The C2–C3 π bond order in selenophene from density matrices under an energy cap

Selenophene, C₄H₄Se, is the planar ring Se–CH–CH–CH–CH, numbered 1 to 5 in that order. The ring atoms lie on a circle in the yz plane, with z pointing from its centre to Se1 and numbers increasing from +z towards +y, and outside bonds are radial. Its bonds, and their symmetric copies, are Se1–C2 = 1.86, C2–C3 = 1.38, C3–C4 = 1.43 and C–H = 1.09 Å. Ĥ is the Coulomb Hamiltonian of 6 π electrons (56 more are frozen) in 5 orbitals: π₁² π₂² π₃² of Hartree–Fock (RHF) in cc-pVDZ, and the 2 virtual π combinations closest to the STO-3G space. Its rounded integrals define a finite-basis problem, not the continuum one. Energies are in mEh, with totals counted from E(RHF) = −2553.578 Eh. The Fock levels are π₁ −499 (24% on Se1), π₂ −327 (36% each on C2 and C5), π₃ −324 (64% on Se1), π₄ 205 (32% each on C2 and C5) and π₅ 359 (36% each on C3 and C4). Percentages are uncertified weights of orbitals on atoms and, below, of vectors in excitations i → a of the RHF determinant (only the largest are listed).

ψ is the lowest of 28 ¹A₁ states (in C₂v), and A is the C2–C3 π bond order, ½(u†v + v†u) summed over spin, for their atomic p_x orbitals u and v, averaged over its C₂v images. Operators are projected on these states. Atomic orbitals are the valence STO-3G functions, projected on the active orbitals and Löwdin-orthogonalized. Enclose ⟨A⟩ in ψ by semidefinite programs over the 106 elements of the one- and two-electron density matrices, given the electron number N, the spin S and an upper bound U on the energy. Bounds are rounded outwards. Widths are taken from the printed bounds; other table entries, intermediate steps and diagnostics use unrounded values.

The one-electron matrix of A has the rounded eigenvalues −0.25 (×2), 0, 0.25 (×2). Filling the unrounded ones from either end with 3 pairs gives A₋ = −1 ≤ A ≤ A₊ = 1. Shell by shell, RHF gives 2×0.1895 (π₁) + 2×0.2232 (π₂) + 2×0.0078 (π₃) ≈ 0.841. Every state has ⟨O†O⟩ ≥ 0 for O ~ aa (D), a†a† (Q) and a†a (G), and ⟨O†O + OO†⟩ ≥ 0 for aaa (T1) and a†aa (T2). For O ~ a†a that keep its spin and spatial symmetry, the eigenstate ψ also obeys 4 Brillouin equations ⟨[Ĥ, O]⟩ = 0 (B) and, being the lowest, stability, ⟨[O†, [Ĥ, O]]⟩ ≥ 0 (St). So ⟨A⟩ lies between the extremes of A over all density matrices that pass these tests and have ⟨Ĥ⟩ ≤ U; no gap is needed. With U = −47.47, from full CI, verified dual solutions give these intervals, whose widths are in units of 0.0477, the distance from RHF's 0.8411 to the uncertified true 0.7934:
conditions | largest block | seconds | energy ≥ | ⟨A⟩ | width
D and occupations ≤ 2 | 9 | 0.038 | −929 | [−0.78, A₊] | 37
DQ | 9 | 0.044 | −86 | [0.40, 0.92] | 11
DQG | 13 | 0.070 | −50.0 | [0.738, 0.835] | 2.0
DQG + B | 13 | 0.072 | −50.0 | [0.756, 0.816] | 1.3
DQG + T1 + T2 | 63 | 0.46 | −47.480 | [0.7903, 0.7963] | 0.13
DQG + T1 + T2 + B | 63 | 0.48 | −47.480 | [0.7915, 0.7952] | 0.078

B removes 38% of the DQG width. It cannot raise the energy bound, since the relaxed set is closed under orbital rotations. T1 and T2 take the distance from that bound to U from 2.53 to 0.01, for which a square-root law predicts a width of 0.097×√(0.01/2.53) ≈ 0.0061; it is 0.006. Keeping occupations between 0 and 2, DQG + B gives [0.744, 0.817] without D, [0.71, 0.83] without Q and [0.43, 0.86] without G.

On states of this N and S, with the squares O†O sorted by O's spin, the DQG certificates read, with rounded multipliers, A − 0.738 ⪰ 0.0112(U − Ĥ) + squares, whose mean in ψ includes 29% from singlet Q, 22% from triplet Q and 21% from singlet G; and 0.835 − A ⪰ 0.00849(U − Ĥ) + squares, whose mean in ψ includes 24% from triplet G, 23% from singlet G and 22% from singlet Q. DQG's extreme one-electron density matrices (uncertified) differ most in:
element | of A | at the minimum | in ψ | at the maximum
π₃–π₄ | 0.116 | −0.048 | 0.025 | 0.095
π₂–π₅ | 0.113 | −0.057 | 0.010 | 0.069
π₁–π₄ | 0.052 | −0.036 | −0.002 | 0.026
π₂ | 0.223 | 1.889 | 1.919 | 1.937
The minimum has |⟨[Ĥ, O]⟩| = 41 for the rotation of π₂ into π₅, and a violated doublet T2 condition, led by a†(π₄) a(π₂) a(π₄). The maximum has |⟨[Ĥ, O]⟩| = 47 for the rotation of π₃ into π₄, and a violated doublet T2 condition, led by a†(π₂) a(π₃) a(π₄).

Looser caps give these intervals, beside the extremes over genuine states under the same cap:
cap U | all ¹A₁ states (uncertified) | DQG | DQG + B | DQG + B + St
none | – | [A₋, A₊] | [−0.81, 0.87] | [−0.07, 0.86]
0 (RHF) | [0.52, 0.95] | [0.50, 0.95] | [0.58, 0.87] | [0.58, 0.86]
−46.0 (CISD) | [0.754, 0.828] | [0.72, 0.85] | [0.746, 0.821] | [0.746, 0.821]
−47.47 (full CI) | [0.7908, 0.7959] | [0.738, 0.835] | [0.756, 0.816] | [0.756, 0.816]

Under the RHF cap, DQG + B gives a narrower interval than perfect knowledge of which density matrices belong to states would. With no cap, B and St leave 46% of DQG's interval, and B alone 84%. The RHF value, 0.84109, is first excluded by DQG, and DQG + T1 + T2 + B proves that correlation in this space lowers ⟨A⟩ by 0.0458 to 0.0496.